An image state outside a dielectric in a pressing field

The image charge is 0.5, so v = 0.125/z. In atomic units H = −½ d²/dz² + V on the continuum z > 0, with a hard wall at 0 and V = −v + 0.002z. Enclose E, the lowest level.

Bounds are rounded outwards (lower ones down, upper ones up), and coefficients so as to lower each tangent and raise the parabola; even an exact value may get a small safety margin. Gaps and percentages come from the printed numbers.

Since V ≥ −0.125/z, the Coulomb level with no nodes, n = 1, gives E ≥ −0.125²/(2·1²) = −1/128. V is convex in 1/z, so it lies above its tangent at z = 5.5, 0.02199 − 0.1856/z. Hence E ≥ 0.02199 − 0.1856²/(2·1²) ≥ 0.00476. V is concave in z², so it lies below the parabola −0.0132 + 0.0002146z² that touches at z = 8.6. Its frequency is ω = √0.0004292, so E ≤ −0.0132 + 1.5ω ≤ 0.01788.

The positive function ψ = z (z + 52)^(30.68) exp(−0.715z) has
  Hψ/ψ = V − 0.2556125 + 0.125/z + 22.5262/(z + 52) − 455.2912/(z + 52)².
Interval arithmetic shows that this exceeds 0.009 everywhere, so by Barta's theorem E does too.
Some values, each from the unrounded v:
z | V | tangent | parabola | Hψ/ψ
0.2 | −0.625 | −0.906 | −0.0132 | 0.00923
0.7 | −0.177 | −0.243 | −0.0131 | 0.00930
2 | −0.0585 | −0.0708 | −0.0123 | 0.00940
4 | −0.0233 | −0.0244 | −0.00977 | 0.00946
5 | −0.0150 | −0.0151 | −0.00784 | 0.00945
7 | −0.00386 | −0.00452 | −0.00268 | 0.00939
10 | 0.00750 | 0.00343 | 0.00826 | 0.00927
20 | 0.0338 | 0.0127 | 0.0726 | 0.00943
40 | 0.0769 | 0.0174 | 0.330 | 0.0154

Temple's E ≥ ⟨H⟩ − variance/(ρ − ⟨H⟩) needs a floor ρ under all but one level. The tangent at z = 11, with n = 2, gives 0.04399 − 0.3671²/(2·2²) ≥ 0.02714. That is used as ρ. The trial φ = z (1 + 0.135z)exp(−0.26z) has Hφ = z (0.019525 − 0.004563z)exp(−0.26z) + (V + 0.125/z)φ, so ⟨H⟩ ≈ 0.017960 − 0.023583 + 0.015166 = 0.009543, the first term being kinetic, with variance 7.43e-6. Subtracting 7.43e-6/0.0176 gives E ≥ 0.00912.

Lehmann's and Ritz's bounds from z (1 + (α − 0.125)z)exp(−αz), with a geometric sequence of α chosen afresh in each row. The moments (uncertified) are Ritz's, and the variance is that of the mixture with the highest Temple bound. Gaps are relative to the last ⟨v⟩.
functions | first α | ratio | ⟨z⟩ | ⟨v⟩ | variance | lower | upper | gap/⟨v⟩ | seconds, given the α
1 | 0.26 | – | 7.58 | 0.0236 | 7.4e-6 | 0.00912 | 0.00955 | 0.018 | 0.007
2 | 0.33 | 1.2 | 7.11 | 0.0243 | 2.5e-6 | 0.00926 | 0.00939 | 0.0053 | 0.01
3 | 0.24 | 1.2 | 7.17 | 0.0243 | 2.4e-7 | 0.009355 | 0.009369 | 5.8e-4 | 0.01
5 | 0.2 | 1.2 | 7.17 | 0.0243 | 7.2e-9 | 0.00936646 | 0.00936687 | 1.7e-5 | 0.02
8 | 0.3 | 1.2 | 7.17 | 0.0243 | 1.5e-10 | 0.0093667806 | 0.0093667891 | 3.5e-7 | 0.03

So 0.0093667806 ≤ E ≤ 0.0093667891. Half of the variance comes from z < 17 with one function, and from z < 18 with 8. Relative to ⟨v⟩, the earlier lower bounds fall short of the best upper one by 71% (Coulomb), 19% (tangent) and 1.5% (Barta).

Varying the pressing field:
the pressing field | tangent | parabola | lower | upper
0.0007 | −0.00287 | 0.00564 | −0.000840 | −0.000839
0.0014 | 0.00142 | 0.01261 | 0.004908 | 0.004909
0.002 | 0.00476 | 0.01788 | 0.009366 | 0.009367
0.0028 | 0.00895 | 0.02432 | 0.014876 | 0.014877
0.0056 | 0.02202 | 0.04379 | 0.031832 | 0.031833